Lower bounds from smaller clusters, for d d K⁻ μ⁻

Four point charges move in continuous three-dimensional space, with H = Σ pᵢ²/2mᵢ + Σᵢ<ⱼ qᵢqⱼ/rᵢⱼ and ħ = 1. Particles 1 to 4 are d, d, K⁻, μ⁻, with charges +1, +1, −1, −1 and masses 17.75, 17.75, 4.672, 1 in muon masses, so that energies are in muonic hartree. Only Coulomb forces act, and nothing decays. E is the bottom of the spectrum, at zero total momentum, with identical particles symmetric in space. Labels such as 13 name groups of particles. Bound E by splitting H.

Bounds are rounded outwards (lower ones down, upper ones up), with the hydrogen molecules' inverse masses and each ν in the sums over pairs rounded down. Gaps, and percentages of them, come from the printed numbers.

If H is split into pieces, E is at least the sum of their ground energies. An attraction −g/r with kinetic energy νk²/2, where the momentum k is conjugate to the separation, has the ground energy −g²/(2ν). An isolated pair has ν = 1/mᵢ + 1/mⱼ:
attracting pairs | g | ν | energy alone
13, 23 | 1 | 1/17.75 + 1/4.672 | −1.849
14, 24 | 1 | 1/17.75 + 1 | −0.4733

Drop the repulsions (12, 34) and divide each particle's kinetic energy equally among its attractions. Rounded down, the pairs get ν₁₃ = ν₂₃ = 0.1351; ν₁₄ = ν₂₄ = 0.5281, so E ≥ −½[2 × 1/0.1351 + 2 × 1/0.5281] ≥ −9.2956. Better, particle 1 gives all to 13; 2 gives all to 23; 3 gives 0.5 to 13 and 0.5 to 23; 4 gives 0.5 to 14 and 0.5 to 24. Then ν₁₃ = ν₂₃ = 0.1633; ν₁₄ = ν₂₄ = 0.5, and E ≥ −½[2 × 1/0.1633 + 2 × 1/0.5] ≥ −8.1237.

At zero total momentum p₁ can be eliminated, and any combination Σcₙpₙ with cⱼ − cᵢ = 1 (and c₁ = 0) is conjugate to the separation of i and j. A semidefinite program picks
k₁₃ = 0.498p₂ + p₃ + 0.307p₄, ν₁₃ = 0.214
k₁₄ = 0.075p₂ + 0.046p₃ + p₄, ν₁₄ = 0.553
k₂₃ = −0.498p₂ + 0.502p₃ − 0.191p₄, ν₂₃ = 0.214
k₂₄ = −0.075p₂ − 0.029p₃ + 0.925p₄, ν₂₄ = 0.553
To three decimals, Σνk² is 0.112p₂² + 0.27p₃² + 1.054p₄² + 0.112p₂·p₃ + 0.112p₂·p₄ + 0.112p₃·p₄, and twice the kinetic energy is 0.113p₂² + 0.27p₃² + 1.056p₄² + 0.113p₂·p₃ + 0.113p₂·p₄ + 0.113p₃·p₄. Unrounded, the latter minus the former is positive semidefinite. So E ≥ −½[2 × 1/0.214 + 2 × 1/0.553] ≥ −6.4813.

A triple can also keep part of a repulsion. Each takes a positive part of the kinetic form, which fixes its three ν (rounded here, with their shares of the isolated values; the rest of each is spent in triples that lack that pair). Its energy is at least inf (hφ)/φ for its Hamiltonian h and any φ > 0 (Barta). Here log φ is a polynomial of 255 terms in compactified distances, and Bernstein expansions verify the infimum. With optimized shares:
134 (and likewise 234): potential −0.27/r₁₃ − 0.68/r₁₄ + 0.5/r₃₄, with ν₁₃ = 0.07326 (27%), ν₁₄ = 0.41065 (39%), ν₃₄ = 0.26172 (22%). Its pair 14 alone would have −0.5630, and the triple is above −0.56719.
123: potential −0.73/r₁₃ − 0.73/r₂₃ + 0.86/r₁₂, with ν₁₃ = 0.1930 (71%), ν₂₃ = 0.1930 (71%), ν₁₂ = 0.0118 (10%). Its pair 13 alone would have −1.381, and the triple is above −1.38912.
124: potential −0.32/r₁₄ − 0.32/r₂₄ + 0.14/r₁₂, with ν₁₄ = 0.3919 (37%), ν₂₄ = 0.3919 (37%), ν₁₂ < 0.0001. Its pair 14 alone would have −0.1306, and the triple is above −0.26578.
So E ≥ −2 × 0.56719 − 1.38912 − 0.26578 ≥ −2.7893.

Alternatively, keep all six forces. At each distance R of its nuclei, a hydrogen molecule's electrons lie above the clamped curve W(R), which includes 1/R and is bounded below separately. Let −ε(s) be the resulting lower bound on the nuclear motion sk²/2 + W, so that ε(0) = 1.1746. Let 3 and 4 play the molecule's electrons, with an inverse mass of at least a = 0.214, and keep only the relative motion of 1 and 2, whose inverse masses, rounded down, add up to ν = 0.11266. Scaling gives s = ν/a ≥ 0.52, and E ≥ −ε/a = −1.0177/0.214 ≥ −4.7557. Better, give a share θ of the whole potential to this molecule, with a = 0.214, and the rest to a second, of opposite charges, in which 1 and 2 play the electrons, with inverse mass b = 0.05205. What is left lets the nuclei vibrate with s = (0.11266 − 2b)/a ≥ 0.04 and (1.214 − 2a)/b ≥ 15. So E ≥ −1.1181θ²/a − 1.0118(1 − θ)²/b, whose maximum, near θ = 0.788, is at least −4.1180. The value ε = 1.0118 isn't set by the well, but is all that is proved about W beyond R = 170.

From above, 200 correlated Gaussians give E ≤ −2.4687, in ball arithmetic. Relative to that energy:
pieces | E ≥ | gap | seconds
pairs, equal shares | −9.2956 | 277% | –
pairs, tuned shares | −8.1237 | 229% | –
pairs, mixed momenta | −6.4813 | 163% | 0.03
triples | −2.7893 | 13% | 100
one hydrogen molecule | −4.7557 | 93% | –
two hydrogen molecules | −4.1180 | 67% | –
Thus −2.7893 ≤ E ≤ −2.4687, from the row for triples. Triples close 92% of the gap that pairs leave.

The rest is uncertified. The triples' own trial energies add up to −2.7649, so up to about 7.6% of their gap comes from bounding them, and the rest from the splitting. With the repulsions dropped, the best triples would give about −6.24. In the Gaussian state the repulsion is 1.36 (12) and 0.786 (34), or 53% of the pairs' gap of 4.0126. Each triple's mean in that state exceeds its bound. The last column is the loss, relative to |E|, of the best splitting without that triple and its copies.
triple | mean | excess, over all copies | loss without it
134 (×2) | −0.46624 | 0.20190 | 32%
123 | −1.34470 | 0.04442 | 80%
124 | −0.19159 | 0.07419 | 5.5%

The relaxations' optimal ⟨1/r⟩, beside the Gaussian state's:
pairs | coupling | pairs' optimum | triples' optimum | Gaussians
12 | +1 | dropped | 0.91 | 1.36
13, 23 | −1 | 4.67 | 2.4 | 2.66
14, 24 | −1 | 1.81 | 1.0 | 0.882
34 | +1 | dropped | 0.42 | 0.786